Quantum bond vibrations in a C₉H₇ skeleton with one four-membered ring and one five-membered ring

In a Su–Schrieffer–Heeger model without Coulomb terms, 9 π electrons in all, each of spin ½, move on 9 carbon atoms, bonded along 1–2–3–4–1, 3–5–6–7–8–9–5. The one-electron matrix h has −t on each of the 10 bonds, and each t is the coordinate of its own untruncated oscillator, with the potential (t − 1)²/κ and the quantum ω. In units of an unstrained bond's hopping, κ = 0.5 and ω = 0.1. Enclose the ground energy E, counted from the free oscillators' zero-point energy.

Bounds are rounded outwards (lower ones down, upper ones up), and both terms of a bond's energy are rounded so as to lower it. The tables' gaps come from the printed numbers.

At t = 1, det(x + h) = x(x² + x − 1)(x⁶ − x⁵ − 8x⁴ + 7x³ + 15x² − 10x − 2). The occupied Hückel levels are −2.323, −1.841, −0.814, −0.618, 0, the last singly, which give −11.192. A Lewis structure that doubles 1–4, 3–5, 6–7, 8–9, at t = 1.5, gives E ≤ −4·2.5 = −10.

At any geometry the electrons' energy is at least −tr|X|, with X = h − μ, and tr|X| ≤ tr(A + XA⁻¹X)/2 for every matrix A > 0. That is quadratic in the t's, so H lies above a set of softened harmonic oscillators. For μ = 0 and a diagonal A, each atom adds −A/2. A bond gains −ct², with c the mean of 1/A on its two atoms, and its ground energy is −c/(1 − κc) + (ω/2)(√(1 − κc) − 1).
A = 2, as in McClelland's bound, gives E ≥ −9·1 − 10(0.6667 + 0.0067) = −15.734. Better, take A = 1.9 on the seven atoms with two bonds and 2.3 on the two atoms with three bonds:
five bonds of type 2–2: c = 10/19, 1 − κc = 14/19, energy −0.7143 − 0.0071
four bonds of type 2–3: c = 210/437, 1 − κc = 332/437, energy −0.6326 − 0.0065
one bond of type 3–3: c = 10/23, 1 − κc = 18/23, energy −0.5556 − 0.0058
So E ≥ −(7·1.9 + 2·2.3)/2 − 5·0.7214 − 4·0.6391 − 1·0.5614 = −15.6748.

From above, relaxing the bonds to t = 1 + κp, with p the bond order, moves the levels to −2.95, −2.36, −1.05, −0.90, −0.05, at an elastic cost of 1.699. From the unrounded levels, that determinant gives E ≤ −12.846, and mixing in states with one phonon and one electron–hole pair gives E ≤ −12.883 (20 ms). The tables give upper minus lower bound relative to the upper bound's gain over Hückel, here 1.691. The choice A = |X|, with μ at the Fermi level, makes the inequality exact at one geometry, but here μ lies on the half-filled level, so |X| is singular. The first two rows are worked above, and the last bound is a separate certificate with a full matrix A.
A | E ≥ | gap
a number | −15.734 | 169%
by number of bonds | −15.6748 | 165%
optimized (70 ms) | −13.232 | 21%

The optimized A leaves frequencies of 0.09, 0.55, 0.68, 0.70, 0.72, 0.74, 0.81, 0.83, 0.87, 0.89 times ω. Against the determinant it loses 0.386, 59% of that in the potential's minimum and 41% in zero-point energy, while the phonon admixture gains 0.037. Uncertified:
bonds | relaxed t | mean t in the lower bound
1–2 | 1.38 | 1.29
1–4 | 1.21 | 1.29
2–3 | 1.11 | 1.20
3–4 | 1.28 | 1.20
3–5 | 1.32 | 1.30
5–6, 5–9 | 1.24 | 1.24
6–7, 8–9 | 1.39 | 1.38
7–8 | 1.25 | 1.26

one change | range of relaxed t | E ≥, optimized A | E ≤ | gap
ω = 0.03 | as above | −13.122 | −12.858 | 16%
ω = 0.3 | as above | −13.528 | −12.938 | 34%
ω = 0.5 | as above | −13.794 | −12.982 | 45%
ω = 1 | as above | −14.377 | −13.065 | 70%
κ = 0.1 | 1.04 to 1.08 | −11.631 | −11.531 | 29%
κ = 0.2 | 1.08 to 1.15 | −12.032 | −11.869 | 24%
κ = 0.3 | 1.12 to 1.23 | −12.431 | −12.207 | 22%
κ = 1.2 | 1.11 to 2.04 | −16.087 | −15.349 | 18%
κ = 1.5 | 1.08 to 2.35 | −17.330 | −16.441 | 17%